Casimir bounds for a Heisenberg magnet in a field on the infinite square lattice of linked tetrahedra

Site i has spin sᵢ and spin vector Sᵢ (ħ = 1), for which its name also stands. Letters name the sites of a cell, subscripts give the cell's coordinates, and H is the sum of h over all translations. Enclose the ground-state energy per cell, e₀, for
  (a) h = 4a₀₀·b₀₀ + 4b₀₀·c₀₀ + 4c₀₀·d₀₀ + 4a₀₀·d₀₀ + a₀₀·c₀₀ + b₀₀·d₀₀ + a₁₀·c₀₀ + b₀₁·d₀₀ − 6(a₀₀ᶻ + b₀₀ᶻ + c₀₀ᶻ + d₀₀ᶻ), with all spins 1/2
  (b) h = 2a₀₀·b₀₀ + 2b₀₀·c₀₀ + 2c₀₀·d₀₀ + 2a₀₀·d₀₀ + 2a₀₀·c₀₀ + 2b₀₀·d₀₀ + a₁₀·c₀₀ + b₀₁·d₀₀ − 4(a₀₀ᶻ + b₀₀ᶻ + c₀₀ᶻ + d₀₀ᶻ), with all spins 1/2

(a) Giving each term its own lowest eigenvalue, e₀ ≥ −27. Larger blocks can do better, and the addition of angular momenta solves some of them. Translates of a term count as the same term.

If the spins of two groups of sites add up to p ≥ q, the scalar product of their spin vectors is at least −q(p + 1). Two groups of sites whose spins add up to p and q have, at total spin S, a scalar product of at least [S(S+1) − p(p+1) − q(q+1)]/2. When a block's field μ equals one of its allowed values of S, S(S+1)/2 − μS is least there. Allowing single bonds to take shares of the field, write h as the sum of the left sides in
  a₁₀·c₀₀ ≥ −(1/2)·(3/2) = −3/4
  4[a₀₀·b₀₀ − (a₀₀ + b₀₀)ᶻ] ≥ 4[(2 − 2·(3/4))/2 − 1] = −3
  a₀₀·c₀₀ − (a₀₀ + c₀₀)ᶻ ≥ (2 − 2·(3/4))/2 − 1 = −3/4
  3a₀₀·d₀₀ ≥ −3·(1/2)·(3/2) = −9/4
  a₀₀·d₀₀ − (a₀₀ + d₀₀)ᶻ ≥ −3/4
  b₀₁·d₀₀ − (d₀₀ + b₀₁)ᶻ ≥ −3/4
  3b₀₀·c₀₀ ≥ −9/4
  b₀₀·c₀₀ − (b₀₀ + c₀₀)ᶻ ≥ −3/4
  b₀₀·d₀₀ ≥ −3/4
  4[c₀₀·d₀₀ − (c₀₀ + d₀₀)ᶻ] ≥ −3
The shared terms add up: −4 − 1 − 1 = −6 for a₀₀ᶻ, b₀₀ᶻ; −1 − 1 − 4 = −6 for c₀₀ᶻ, d₀₀ᶻ; 3 + 1 = 4 for a₀₀·d₀₀, b₀₀·c₀₀. So e₀ ≥ −15.

Allowing stars (a site with some of its neighbours), write h as the sum of the left sides in
  3[a₀₀·b₀₀ − (a₀₀ + b₀₀)ᶻ] ≥ 3[(2 − 2·(3/4))/2 − 1] = −9/4
  3[a₀₀·d₀₀ − (a₀₀ + d₀₀)ᶻ] ≥ −9/4
  3[b₀₀·c₀₀ − (b₀₀ + c₀₀)ᶻ] ≥ −9/4
  3[c₀₀·d₀₀ − (c₀₀ + d₀₀)ᶻ] ≥ −9/4
  (1/2)a₁₀·(c₀₀ + b₁₀ + c₁₀ + d₁₀) ≥ −(1/2)·(1/2)·3 = −3/4
  (1/2)b₀₁·(d₀₀ + a₀₁ + c₀₁ + d₀₁) ≥ −3/4
  (1/2)c₀₀·(a₀₀ + b₀₀ + d₀₀ + a₁₀) ≥ −3/4
  (1/2)d₀₀·(a₀₀ + b₀₀ + c₀₀ + b₀₁) ≥ −3/4
Here 3 + 1/2 + 1/2 = 4 for a₀₀·b₀₀, a₀₀·d₀₀, b₀₀·c₀₀, c₀₀·d₀₀; −3 − 3 = −6 for a₀₀ᶻ, b₀₀ᶻ, d₀₀ᶻ, c₀₀ᶻ; 1/2 + 1/2 = 1 for a₁₀·c₀₀, a₀₀·c₀₀, b₀₁·d₀₀, b₀₀·d₀₀. So e₀ ≥ −12.

Over all pairs of a group with total spin S, Σ Sᵢ·Sⱼ = [S(S+1) − Σ sᵢ(sᵢ+1)]/2. Allowing fully connected groups, write h as the sum of the left sides in
  3(−a₀₀·c₀₀) ≥ −3/4
  3(−b₀₀·d₀₀) ≥ −3/4
  a₁₀·c₀₀ − (c₀₀ + a₁₀)ᶻ ≥ −3/4
  b₀₁·d₀₀ − (d₀₀ + b₀₁)ᶻ ≥ −3/4
  3[a₀₀·b₀₀ + a₀₀·c₀₀ + a₀₀·d₀₀ + b₀₀·c₀₀ + b₀₀·d₀₀ + c₀₀·d₀₀ − (a₀₀ + b₀₀ + c₀₀ + d₀₀)ᶻ] ≥ 3[(2 − 4·(3/4))/2 − 1] = −9/2
  a₀₀·b₀₀ + a₀₀·c₀₀ + a₀₀·d₀₀ + b₀₀·c₀₀ + b₀₀·d₀₀ + c₀₀·d₀₀ − 2(a₀₀ + b₀₀ + c₀₀ + d₀₀)ᶻ ≥ (6 − 4·(3/4))/2 − 4 = −5/2
Here −3 + 3 + 1 = 1 for a₀₀·c₀₀, b₀₀·d₀₀; −1 − 3 − 1·2 = −6 for a₀₀ᶻ, c₀₀ᶻ, b₀₀ᶻ, d₀₀ᶻ; 3 + 1 = 4 for a₀₀·b₀₀, a₀₀·d₀₀, b₀₀·c₀₀, c₀₀·d₀₀. So e₀ ≥ −10. Allowing bipartite blocks (two groups with every bond between them) gains nothing.

For an upper bound, take the state, repeated in every cell, with
  a₀₀ + c₀₀ (spin 1) and b₀₀ + d₀₀ (spin 1) coupled to spin 1 up, with scalar product −1 and ⟨a₀₀ᶻ⟩ = ⟨b₀₀ᶻ⟩ = ⟨c₀₀ᶻ⟩ = ⟨d₀₀ᶻ⟩ = 1/4
In a group of sites at its largest spin p, Sᵢ acts as sᵢ/p times the group's spin, and an inner bond gives sᵢsⱼ. The moments follow from a rule: if spins p and q are coupled to total spin S with Sᶻ = S, the first has the mean z component [S(S+1) + p(p+1) − q(q+1)]/(2S + 2). A bond between separate factors of the state gives ⟨Sᵢᶻ⟩⟨Sⱼᶻ⟩. This gives ⟨h⟩ = 4·(−1/4) + 4·(−1/4) + 4·(−1/4) + 4·(−1/4) + 1/4 + 1/4 + (1/4)·(1/4) + (1/4)·(1/4) − 6 = −75/8 = −9.375.

Hence −10 ≤ e₀ ≤ −9.375, a gap of 6.7% of the trial energy's depth below the spectrum's mean (at 0).

(b) Term by term, e₀ ≥ −37/2.

Allowing single bonds to take shares of the field, write h as the sum of the left sides in
  a₁₀·c₀₀ ≥ −3/4
  2[a₀₀·b₀₀ − (a₀₀ + b₀₀)ᶻ] ≥ 2[(2 − 2·(3/4))/2 − 1] = −3/2
  a₀₀·c₀₀ ≥ −3/4
  a₀₀·c₀₀ − (a₀₀ + c₀₀)ᶻ ≥ −3/4
  a₀₀·d₀₀ ≥ −3/4
  a₀₀·d₀₀ − (a₀₀ + d₀₀)ᶻ ≥ −3/4
  b₀₁·d₀₀ − (d₀₀ + b₀₁)ᶻ ≥ −3/4
  b₀₀·c₀₀ ≥ −3/4
  b₀₀·c₀₀ − (b₀₀ + c₀₀)ᶻ ≥ −3/4
  2b₀₀·d₀₀ ≥ −2·(1/2)·(3/2) = −3/2
  2[c₀₀·d₀₀ − (c₀₀ + d₀₀)ᶻ] ≥ −3/2
Here −2 − 1 − 1 = −4 for a₀₀ᶻ, b₀₀ᶻ; 1 + 1 = 2 for a₀₀·c₀₀, a₀₀·d₀₀, b₀₀·c₀₀; −1 − 1 − 2 = −4 for c₀₀ᶻ, d₀₀ᶻ. So e₀ ≥ −21/2 = −10.5.

Allowing stars, write h as the sum of the left sides in
  (1/4)[a₁₀·c₀₀ − (c₀₀ + a₁₀)ᶻ] ≥ (1/4)[(2 − 2·(3/4))/2 − 1] = −3/16
  (5/4)[a₀₀·b₀₀ − (a₀₀ + b₀₀)ᶻ] ≥ (5/4)[(2 − 2·(3/4))/2 − 1] = −15/16
  (5/4)[a₀₀·c₀₀ − (a₀₀ + c₀₀)ᶻ] ≥ −15/16
  (5/4)[a₀₀·d₀₀ − (a₀₀ + d₀₀)ᶻ] ≥ −15/16
  (1/4)[b₀₁·d₀₀ − (d₀₀ + b₀₁)ᶻ] ≥ −3/16
  (5/4)[b₀₀·c₀₀ − (b₀₀ + c₀₀)ᶻ] ≥ −15/16
  (5/4)[b₀₀·d₀₀ − (b₀₀ + d₀₀)ᶻ] ≥ −15/16
  (5/4)[c₀₀·d₀₀ − (c₀₀ + d₀₀)ᶻ] ≥ −15/16
  (3/8)a₁₀·(c₀₀ + b₁₀ + c₁₀ + d₁₀) ≥ −(3/8)·(1/2)·3 = −9/16
  (3/8)b₀₁·(d₀₀ + a₀₁ + c₀₁ + d₀₁) ≥ −9/16
  (3/8)c₀₀·(a₀₀ + b₀₀ + d₀₀ + a₁₀) ≥ −9/16
  (3/8)d₀₀·(a₀₀ + b₀₀ + c₀₀ + b₀₁) ≥ −9/16
Here 1/4 + 3/8 + 3/8 = 1 for a₁₀·c₀₀, b₀₁·d₀₀; −1/4 − 5/4 − 5/4 − 5/4 = −4 for a₀₀ᶻ, c₀₀ᶻ; 5/4 + 3/8 + 3/8 = 2 for a₀₀·b₀₀, a₀₀·c₀₀, a₀₀·d₀₀, b₀₀·c₀₀, b₀₀·d₀₀, c₀₀·d₀₀; −5/4 − 1/4 − 5/4 − 5/4 = −4 for b₀₀ᶻ, d₀₀ᶻ. So e₀ ≥ −33/4 = −8.25.

Allowing fully connected groups, write h as the sum of the left sides in
  a₁₀·c₀₀ − (c₀₀ + a₁₀)ᶻ ≥ −3/4
  b₀₁·d₀₀ − (d₀₀ + b₀₁)ᶻ ≥ −3/4
  a₀₀·b₀₀ + a₀₀·c₀₀ + a₀₀·d₀₀ + b₀₀·c₀₀ + b₀₀·d₀₀ + c₀₀·d₀₀ − (a₀₀ + b₀₀ + c₀₀ + d₀₀)ᶻ ≥ (2 − 4·(3/4))/2 − 1 = −3/2
  a₀₀·b₀₀ + a₀₀·c₀₀ + a₀₀·d₀₀ + b₀₀·c₀₀ + b₀₀·d₀₀ + c₀₀·d₀₀ − 2(a₀₀ + b₀₀ + c₀₀ + d₀₀)ᶻ ≥ −5/2
Here −1 − 1 − 1·2 = −4 for a₀₀ᶻ, c₀₀ᶻ, b₀₀ᶻ, d₀₀ᶻ; 1 + 1 = 2 for a₀₀·b₀₀, a₀₀·c₀₀, a₀₀·d₀₀, b₀₀·c₀₀, b₀₀·d₀₀, c₀₀·d₀₀. So e₀ ≥ −11/2 = −5.5. Allowing bipartite blocks gains nothing.

For an upper bound, take the state, repeated in every cell, with
  the singlet b₀₀·c₀₀ = −3/4
  a₀₀ᶻ = d₀₀ᶻ = 1/2
This gives ⟨h⟩ = 2·(−3/4) + 2·(1/2)·(1/2) − 4 = −5.

Hence −5.5 ≤ e₀ ≤ −5, a gap of 10% of the trial energy's depth below the spectrum's mean (at 0).